A particle in a convex heptagon

The vertices are A(1, 0), B(3, 0), C(5, 1), D(6, 2), E(4, 3), F(0, 2) and G(0, 1). Bound the lowest eigenvalue λ of the continuum −∇² with hard walls.

Bounds are rounded outwards (lower ones down, upper ones up), and mean energies are rounded up. Gaps and errors come from the printed bounds.

Each side has a linear function d that vanishes on it, and a point's distance from it is d/|∇d|.

side | function | length | value at (2, 1) | length/distance
AB | d₁ = y | 2 | 1 | 2
BC | d₂ = 2y + 3 − x | √5 | 3 | 5/3
CD | d₃ = y + 4 − x | √2 | 3 | 2/3
DE | d₄ = 10 − x − 2y | √5 | 6 | 5/6
EF | d₅ = x + 8 − 4y | √17 | 6 | 17/6
FG | d₆ = x | 1 | 2 | 1/2
GA | d₇ = x + y − 1 | √2 | 2 | 1

The area is S = 12, the perimeter P = 14.4237, and the last column adds up to Q = 9.5000. As 2d₁ + d₂ + d₅ = 11, the inradius is R ≤ 11/(2 + √5 + √17) ≤ 1.316. With j = 2.4048255… the first zero of J₀, the classical inequalities for convex regions give:

name | inequality | bound
Hersch | λ ≥ (π/2R)² | 1.424
Makai | λ ≥ (πP/4S)² | 0.8911
Faber–Krahn | λ ≥ πj²/S | 1.514
Pólya–Szegő | λ ≤ j²Q/2S | 2.290
Pólya | λ ≤ (πP/2S)² | 3.565

Next, |∇ψ|² = (1/5)(∂xψ − 2∂yψ)² + (1/5)(2∂xψ + ∂yψ)². The longest chords in these directions are (11/9)×(1, −2) (between B and (16/9, 22/9)) and (9/4)×(2, 1) (between A and (11/2, 9/4)). On a chord t×v, the squared derivative along v costs at least π²/t², so λ ≥ π²(81/605 + 16/405) ≥ 1.711.

Barta's bound is the infimum of −∇²φ/φ for a positive φ. With φ = d₁^0.4 d₂^0.6 d₃^0.4 d₄^0.1 d₅^0.9 d₆^0.6 that ratio is

0.24/d₁² + 1.2/d₂² + 0.48/d₃² + 0.45/d₄² + 1.53/d₅² + 0.24/d₆² − 0.96/(d₁d₂) − 0.32/(d₁d₃) + 0.16/(d₁d₄) + 2.88/(d₁d₅) − 1.44/(d₂d₃) + 0.36/(d₂d₄) + 9.72/(d₂d₅) + 0.72/(d₂d₆) + 0.08/(d₃d₄) + 3.6/(d₃d₅) + 0.48/(d₃d₆) − 1.26/(d₄d₅) + 0.12/(d₄d₆) − 1.08/(d₅d₆).

Exact Bernstein coefficients on 10 triangles show it to be at least 1.26. At (2.6, 1.1), where d = (1.1, 2.6, 2.5, 5.2, 6.2, 2.6, 2.7), it is 1.272. This bound is below Faber–Krahn's.

Crouzeix–Raviart elements prove λ₂ ≥ 3.34, so Temple's bound is mean − variance/(3.34 − mean). The trial states are d₁d₂d₃d₄d₅d₆d₇ times a polynomial. The mean energy and variance below belong to the polynomial that is best for Temple, and Rayleigh's upper bound has its own.

degree | terms | mean | variance | Temple | Rayleigh | gap/Rayleigh | time
0 | 1 | 2.653 | 4.51 | no bound | 2.653 | – | 8 ms
1 | 3 | 2.337 | 2.93 | no bound | 2.282 | – | 10 ms
2 | 6 | 2.217 | 2.144 | 0.307 | 2.120 | 86% | 10 ms
4 | 15 | 2.151 | 1.727 | 0.698 | 2.041 | 66% | 20 ms
6 | 28 | 2.119 | 1.26 | 1.087 | 2.024 | 46% | 40 ms
8 | 45 | 2.102 | 0.962 | 1.324 | 2.0190 | 34% | 50 ms

Lehmann–Goerisch with 1006 quintic finite-element functions gives 2.015203 ≤ λ ≤ 2.015206. Measured from the latter, Temple's error at degree 8 is about 180 times Rayleigh's. At C, with 161.6°, ψ grows as r^1.11, but these polynomials as r².